Ground-state energy of a 2:1:1 mixture of point ions with Z = 1, 6 and 20 in 2 dimensions

Classical point ions of the species P, Q and R, with charges Z = 1, 6 and 20, fill a plane in the proportions 2:1:1. The pair energy is Z_i Z_j/r. A rigid background of charge density −1 neutralizes them, so a formula unit takes the area 28. Bound E₀, the infimum of the energy per formula unit P₂QR over all periodic arrangements, with any cell.

Bounds are rounded outwards (lower ones down, upper ones up). Gaps and other differences come from the printed bounds.

Write 1/r = ∫ exp(−τr²) dτ/√(πτ). Each Gaussian is nonnegative and so is its transform, so it contributes at least the larger of 0 and ½[28π/τ − 438], from the mean density and ΣZ² = 438, before the background removes the first term. They cross at τ = (14/219)π. Integrating gives Onsager's smearing bound, E₀ ≥ −2 × 438 × √(14/219) ≥ −221.5.

Neutral crystals can coexist as thick slabs, and their energies add. The table gives Ewald energies per particle. It has the pure crystals and the best compounds tried (overall or for this composition), whose free parameters are tuned within a range.
formula | structure type | if unmixed | change | value, at most
P | triangular | – | – | −1.96051
Q | triangular | – | – | −28.81357
R | triangular | – | – | −175.35386
P₂Q | double rows (b/a = 2.41) | −10.91153 | −0.083 | −10.99491
P₂R | centred honeycomb | −59.75829 | −0.43 | −60.19156
P₂R | double rows (b/a = 2) | −59.75829 | −0.40 | −60.16262
Q₂R | double rows (b/a = 2.69) | −77.66033 | −0.39 | −78.05338
P₄Q | squares in squares | −7.33112 | −0.067 | −7.39786
P₄R | squares in squares | −36.63918 | −0.43 | −37.07096
P₆Q | triangles in triangles | −5.79666 | −0.052 | −5.84901
P₆R | triangles in triangles | −26.73099 | −0.44 | −27.16822
The lowest combination with the right composition is (1/4) P₂R + (1/2) Q₂R + (1/4) P₆R, with E ≤ −209.768. Here P₂R is p6mm with a = 5.040, R at (0, 0), P at (1/3, 2/3). Here Q₂R is c2mm with a = 4.882 and b/a = 2.685, Q at (0, 0.292), R at (0, 0). Here P₆R is p6mm with a = 5.479, R at (0, 0), P at (0.416, 0.832).

More generally, replace each pair energy by a smooth h_ij(r) that is no larger. If the matrix of Fourier transforms ĥ_ij(k) is positive semidefinite, the sum of h over all pairs and self-pairs is a sum of squares over k, so keeping k = 0 alone gives E₀ ≥ [Σ n_i n_j ∫(h_ij − v_ij)/28 − Σ n_i h_ii(0)]/2, where n = 2, 1, 1 and v_ij is the true pair energy. A semidefinite program takes h_ij as a Gaussian-smoothed pair energy plus a polynomial in r² times a Gaussian, and interval arithmetic verifies it. Its dual is the relaxed optimum, a set of neighbour shells (uncertified, and counted only above 0.02 neighbours) that no crystal need have. The table has the nearest shell of the pairs with R. Gaps are relative to the size of the upper bound.
method | R around P | R around Q | R around R | lower bound | gap | seconds (per Gaussian width)
Gaussians | – | – | – | −221.5 | 5.6% | –
degree 3 | 2.22 at 3.01 | 4.63×10⁷ at 7.52 | – | −210.727 | 0.46% | 0.4
degree 7 | 2.34 at 2.93 | 3.99 at 3.77 | 3.57 at 5.11 | −209.977 | 0.10% | 0.9
degree 15 | 2.36 at 2.92 | 3.95 at 3.75 | 2.29 at 4.95 | −209.944 | 0.084% | 1.1
degree 25 | 2.34 at 2.92 | 3.96 at 3.75 | 2.23 at 4.94 | −209.942 | 0.083% | 3.2
So −209.942 ≤ E₀ ≤ −209.768. For comparison, P₂R has 3 P around P at 2.91, 3 R around P at 2.91 and 6 R around R at 5.04; Q₂R has 2 Q around Q at 2.68, 2 R around Q at 3.66 and 2 R around R at 4.88; P₆R has 2 P around P at 1.36, 2 R around P at 2.85 and 6 R around R at 5.48.

Do the species mix? For one species with Z = 1 at density 1, the same method proves an energy ε of at least −1.9605158 per particle. By scaling, a fully separated state, whatever its crystals, has E ≥ Σ n Z^(3/2) ε ≥ −208.089, and the pure crystals above give E ≤ −208.088. The combination above is lower, so mixing saves between 1.679 and 1.854 per formula unit.